Casimir inequalities for a spin-(1, 1, 1, ½) Heisenberg strip with four sites and one triangle per cell

Each cell n ∈ ℤ has spins aₙ, bₙ, cₙ and dₙ of lengths 1, 1, 1 and ½ (ħ = 1), and

H = Σₙ [aₙ·bₙ + aₙ·cₙ + bₙ·cₙ + cₙ·dₙ + dₙ·dₙ₊₁].

Bound the ground-state energy per cell, e, in exact rationals by adding angular momenta.

Bounds and percentage ranges are rounded outwards (lower ends down, upper ends up), but a fraction's decimal after ≈ is rounded to the nearest. The gap and percentages come from the printed bounds.

Averaged over n, let x = ⟨aₙ·bₙ⟩, y = ⟨aₙ·cₙ + bₙ·cₙ⟩/2, z = ⟨cₙ·dₙ⟩ and u = ⟨dₙ·dₙ₊₁⟩, so that e = x + 2y + z + u. A block here is two groups of spins, with one coupling inside each and one between them. The pairs in a group of total length A add up to [A(A + 1) − Σs(s + 1)]/2, and groups of lengths A ≥ B have a scalar product in [−B(A + 1), AB]. A block's lowest level, averaged over its images under the lattice's symmetries, is a linear inequality on the means, and a linear program combines these.

Single bonds give x ≥ −2, y ≥ −2, z ≥ −1 and u ≥ −3/4, so e ≥ −2 − 4 − 1 − 3/4 = −31/4 = −7.75.

Blocks of three spins:
- (a₁ + b₁ + c₁)² ≥ 0 puts its three pairs' sum at or above (0 − 3×2)/2, so x + 2y ≥ −3 (the last optimum had −6).
- d₂·(d₁ + c₂) ≥ −½×(3/2 + 1), so z + u ≥ −5/4 (was −7/4).
Then e = (x + 2y) + (z + u) ≥ −3 − 5/4 = −17/4 = −4.25. An optimal point is x = −1, y = −1, z = −1, u = −1/4. Such blocks of four, five or six gain nothing in x, y, z and u alone.

Bring in the uncoupled p = ⟨aₙ·dₙ + bₙ·dₙ⟩/2, which must cancel in the end:
- (a₁ + b₁ + c₁ + d₁)² ≥ 3/4 (spin ½ or more) puts its six pairs' sum at or above (3/4 − 3×2 − 3/4)/2, so x + 2y + z + 2p ≥ −3.
- With a₁ + b₁ + d₁ of length ½, 3/2 or 5/2, 5 c₁·(a₁ + b₁ + d₁) + 2 (a₁·b₁ + a₁·d₁ + b₁·d₁) is at least −5 − 4 = −9, −25/2 − 1 = −27/2 or −35/2 + 4 = −27/2, so 2x + 10y + 5z + 4p ≥ −27/2.
- With a₁ + b₁ of length 0, 1 or 2, −2 d₁·(a₁ + b₁) + a₁·b₁ is at least 0 − 2 = −2, −1 − 1 = −2 or −2 + 1 = −1, so x − 4p ≥ −2.
- d₂·(d₁ + c₂ + d₃) ≥ −½×(2 + 1), so z + 2u ≥ −3/2.
Then e = (1/2)(x + 2y) + (2/9)(x + 2y + z + 2p) + (1/18)(2x + 10y + 5z + 4p) + (1/6)(x − 4p) + (1/2)(z + 2u) ≥ −3/2 − 2/3 − 3/4 − 1/3 − 3/4 = −4. An optimal point is x = −1, y = −1, z = −1/2, u = −1/2, p = 1/4.

All two-group blocks of up to six among nine consecutive spins (ordered a₁, b₁, c₁, d₁, a₂, …), with 18 unknowns, stay at −4. The uncoupled p was picked with hindsight, by trying subsets of the means in this program's certificate.

From above, take products of blocks in which two groups at full length are coupled to their least total spin. The projection theorem gives the moments, and a bond between blocks has their product. Periods of 1 and 2 cells were searched.
- Single spins, repeated every two cells: point a₁, c₁, a₂, d₂ up and b₁, d₁, b₂, c₂ down. Then x = −1, y = (−2×1 + 2×1)/4 = 0, z = −1/2 and u = −1/4, so e ≤ −7/4 = −1.75.
- Pairs, repeated every two cells: couple a₁ with b₁ to a singlet, so that ⟨a₁·b₁⟩ = −2; likewise a₂ with b₂; couple c₁ with d₁ to total spin ½, pointing up, so that ⟨c₁·d₁⟩ = −1, ⟨cᶻ₁⟩ = 2/3 and ⟨dᶻ₁⟩ = −1/6; likewise c₂ with d₂, pointing down. Then x = −2, y = 0, z = −1 and u = −1/36, so e ≤ −109/36 ≈ −3.0278.
- Up to five spins, repeated every two cells: couple a₁ with b₁ to a singlet, so that ⟨a₁·b₁⟩ = −2; likewise a₂ with b₂; couple c₁ + d₂ (spin 3/2) with d₁ + c₂ (spin 3/2) to a singlet, so that, for example, ⟨c₁·c₂⟩ = −5/3, ⟨d₁·d₂⟩ = −5/12 and ⟨c₁·d₁⟩ = −5/6. Then x = −2, y = 0, z = −5/6 and u = (−5/12 + 0)/2 = −5/24, so e ≤ −73/24 ≈ −3.0417.

Numerically, locally translation-invariant density matrices on 8 spins certify e ≥ −3.951 (0.8 s for the best cluster tried), and a matrix-product state of bond dimension 32 certifies e ≤ −3.739 (2 s). The gap between the rational bounds −4 and −73/24 is 0.958, about 26% of |e| ≈ 3.739. By the numerical bounds, the rational lower bound's own error is 5 to 28% of that gap.

The matrix-product state has x = −1.000, y = −0.912, z = −0.597, u = −0.318 and p = 0.216 (uncertified). Its excess over −4, which includes its own error, is the sum of each inequality's slack times its multiplier:

inequality | slack | multiplier | product
x + 2y ≥ −3 | 0.176 | 1/2 | 0.088
x + 2y + z + 2p ≥ −3 | 0.011 | 2/9 | 0.002
2x + 10y + 5z + 4p ≥ −27/2 | 0.259 | 1/18 | 0.014
x − 4p ≥ −2 | 0.136 | 1/6 | 0.023
z + 2u ≥ −3/2 | 0.267 | 1/2 | 0.134

These products, from the rounded means, add up to 0.261.

With coupling J on the u bonds, e = x + 2y + z + Ju. Keep to coupled pairs. Other blocks then matter too:
- d₂·(d₁ + d₃) ≥ −½×(1 + 1), so u ≥ −1/2.

J | optimal x, y, z, u | e ≥
0 to 2 | −1, −1, −1, −1/4 | −4 − (1/4)J
2 to 4 | −1, −1, −1/2, −1/2 | −7/2 − (1/2)J